Anticommuting sets for the transverse-field Ising model on an infinite triangular tube

Each site has a spin ½ with Pauli matrices X, Y, Z, and a string is a product of these. H is the sum of h over all shifts of the site numbers by multiples of 3. Enclose the ground-state energy per cell, e₀, for
  (a) h = −2Z₁Z₂ − 2Z₁Z₃ + Z₁Z₄ − 2Z₂Z₃ + Z₂Z₅ + Z₃Z₆ − 4X₁ − 4X₂ − 4X₃
  (b) h = −2Z₁Z₂ − 2Z₁Z₃ − 4Z₁Z₄ − 2Z₂Z₃ − 4Z₂Z₅ − 4Z₃Z₆ − 3X₁ − 3X₂ − 3X₃
  (c) h = −Z₁Z₂ − Z₁Z₃ − Z₁Z₄ − Z₂Z₃ − Z₂Z₅ − Z₃Z₆ − 3X₁ − 5X₂ − 3X₃

Bounds are rounded outwards (lower ones down, upper ones up). Percentages come from the rounded numbers as printed.

(a) Giving each term its own lowest eigenvalue, e₀ ≥ −21. After averaging the state over shifts, a string and its shifts have the same mean. These terms anticommute:
  Z₁Z₂ with X₁, X₂
  Z₁Z₃ with X₁, X₃
  Z₁Z₄ with X₁, X₄
  Z₂Z₃ with X₂, X₃
  Z₂Z₅ with X₂, X₅
  Z₃Z₆ with X₃, X₆
A sum Σ aP of mutually anticommuting strings squares to Σ a², so it is at least −√(Σ a²). Splitting the terms into such groups,
  −4X₁ − 2Z₁Z₂ ≥ −√(16 + 4) = −2√5
  −4X₂ − 2Z₂Z₃ ≥ −√(16 + 4) = −2√5
  −4X₃ − 2Z₁Z₃ ≥ −√(16 + 4) = −2√5
  Z₁Z₄ + Z₂Z₅ + Z₃Z₆ ≥ −3 (term by term)
and e₀ ≥ −3 − 6√5 ≥ −16.4165.

Putting a = ⟨P⟩ gives Σ⟨P⟩² ≤ 1 on any such set. These inequalities can be added with weights, even where the sets overlap. The weighted sets
  2 × {Z₁Z₂, X₁}
  2 × {Z₁Z₃, X₃}
  2 × {Z₂Z₃, X₂}
  1 × {Z₁Z₄, X₁}
  1 × {Z₂Z₅, X₂}
  1 × {Z₃Z₆, X₃}
add up to 2⟨Z₁Z₂⟩² + 2⟨Z₁Z₃⟩² + ⟨Z₁Z₄⟩² + 2⟨Z₂Z₃⟩² + ⟨Z₂Z₅⟩² + ⟨Z₃Z₆⟩² + 3⟨X₁⟩² + 3⟨X₂⟩² + 3⟨X₃⟩² ≤ 9. By Cauchy–Schwarz, with each squared coupling divided by its coefficient in that sum,
  ⟨h⟩² ≤ 9·(4/2 + 4/2 + 1 + 4/2 + 1 + 1 + 16/3 + 16/3 + 16/3) = 225,
so e₀ ≥ −15.

For an upper bound, take the state (unnormalized, with Z = 1 on ↑), repeated every three sites:
  5|↑↑↑⟩ + 3|↑↑↓⟩ + 3|↑↓↑⟩ + 3|↑↓↓⟩ + 3|↓↑↑⟩ + 3|↓↑↓⟩ + 3|↓↓↑⟩ + 5|↓↓↓⟩ on sites 1, 2 and 3, with ⟨X₁⟩ = ⟨X₂⟩ = ⟨X₃⟩ = 12/13, ⟨Z₁⟩ = ⟨Z₂⟩ = ⟨Z₃⟩ = 0, ⟨Z₁Z₂⟩ = ⟨Z₁Z₃⟩ = ⟨Z₂Z₃⟩ = 4/13
A term's mean is the product of its parts' means in the blocks. This gives ⟨h⟩ = −2·(4/13) − 2·(4/13) − 2·(4/13) − 4·(12/13) − 4·(12/13) − 4·(12/13) = −168/13 ≤ −12.9230.

Hence −15 ≤ e₀ ≤ −12.9230, a gap of 16% of the trial energy's depth below the spectrum's mean (at 0). A ring of 12 sites gives −13.379 (uncertified).

(b) Term by term, e₀ ≥ −27. Grouping the terms,
  −3X₁ − 4Z₁Z₄ ≥ −√(9 + 16) = −5
  −3X₂ − 4Z₂Z₅ ≥ −√(9 + 16) = −5
  −3X₃ − 4Z₃Z₆ ≥ −√(9 + 16) = −5
  −2Z₁Z₂ − 2Z₁Z₃ − 2Z₂Z₃ ≥ −6 (term by term)
and e₀ ≥ −21.

The weighted sets
  1 × {Z₁Z₂, X₁}
  1 × {Z₁Z₃, X₃}
  1 × {Z₂Z₃, X₂}
  2 × {Z₁Z₄, X₁}
  2 × {Z₂Z₅, X₂}
  2 × {Z₃Z₆, X₃}
add up to ⟨Z₁Z₂⟩² + ⟨Z₁Z₃⟩² + 2⟨Z₁Z₄⟩² + ⟨Z₂Z₃⟩² + 2⟨Z₂Z₅⟩² + 2⟨Z₃Z₆⟩² + 3⟨X₁⟩² + 3⟨X₂⟩² + 3⟨X₃⟩² ≤ 9. By Cauchy–Schwarz,
  ⟨h⟩² ≤ 9·(4 + 4 + 16/2 + 4 + 16/2 + 16/2 + 9/3 + 9/3 + 9/3) = 405,
so e₀ ≥ −9√5 ≥ −20.1247.

For an upper bound, take these blocks side by side, repeated every three sites:
  7|↑↑⟩ + |↑↓⟩ + |↓↑⟩ on sites 1 and 3, with ⟨X₁⟩ = ⟨X₃⟩ = 14/51, ⟨Z₁⟩ = ⟨Z₃⟩ = 49/51, ⟨Z₁Z₃⟩ = 47/51
  7|↑⟩ + |↓⟩ on site 2, with ⟨X₂⟩ = 7/25, ⟨Z₂⟩ = 24/25
This gives ⟨h⟩ = −2·(49/51)·(24/25) − 2·(47/51) − 4·(49/51)·(49/51) − 2·(24/25)·(49/51) − 4·(24/25)·(24/25) − 4·(49/51)·(49/51) − 3·(14/51) − 3·(7/25) − 3·(14/51) ≤ −19.0908.

Hence −20.1247 ≤ e₀ ≤ −19.0908, a gap of 5.4% of the trial energy's depth below the spectrum's mean (at 0). A ring of 12 sites gives −19.132.

(c) Term by term, e₀ ≥ −17. Grouping the terms,
  −3X₁ − Z₁Z₂ ≥ −√(9 + 1) = −√10
  −5X₂ − Z₂Z₃ ≥ −√(25 + 1) = −√26
  −3X₃ − Z₁Z₃ ≥ −√(9 + 1) = −√10
  −Z₁Z₄ − Z₂Z₅ − Z₃Z₆ ≥ −3 (term by term)
and e₀ ≥ −3 − 2√10 − √26 ≥ −14.4236.

The weighted sets
  1 × {Z₁Z₂, X₁}
  2 × {Z₁Z₂, X₂}
  1 × {Z₁Z₃, X₁}
  2 × {Z₁Z₃, X₃}
  3 × {Z₂Z₃, X₂}
  3 × {Z₁Z₄, X₁}
  3 × {Z₂Z₅, X₂}
  3 × {Z₃Z₆, X₃}
add up to 3⟨Z₁Z₂⟩² + 3⟨Z₁Z₃⟩² + 3⟨Z₁Z₄⟩² + 3⟨Z₂Z₃⟩² + 3⟨Z₂Z₅⟩² + 3⟨Z₃Z₆⟩² + 5⟨X₁⟩² + 8⟨X₂⟩² + 5⟨X₃⟩² ≤ 18. By Cauchy–Schwarz,
  ⟨h⟩² ≤ 18·(1/3 + 1/3 + 1/3 + 1/3 + 1/3 + 1/3 + 9/5 + 25/8 + 9/5) = 3141/20,
so e₀ ≥ −12.5320.

For an upper bound, take the state, repeated every three sites:
  7|↑↑↑⟩ + 4|↑↑↓⟩ + 5|↑↓↑⟩ + 4|↑↓↓⟩ + 4|↓↑↑⟩ + 3|↓↑↓⟩ + 4|↓↓↑⟩ + 4|↓↓↓⟩ on sites 1, 2 and 3, with ⟨X₁⟩ = ⟨X₃⟩ = 152/163, ⟨Z₁⟩ = ⟨Z₃⟩ = 49/163, ⟨X₂⟩ = 158/163, ⟨Z₂⟩ = 17/163, ⟨Z₁Z₂⟩ = ⟨Z₂Z₃⟩ = 31/163, ⟨Z₁Z₃⟩ = 35/163
This gives ⟨h⟩ = −31/163 − 35/163 − (49/163)·(49/163) − 31/163 − (17/163)·(17/163) − (49/163)·(49/163) − 3·(152/163) − 5·(158/163) − 3·(152/163) ≤ −11.2284.

Hence −12.5320 ≤ e₀ ≤ −11.2284, a gap of 12% of the trial energy's depth below the spectrum's mean (at 0). A ring of 12 sites gives −11.529.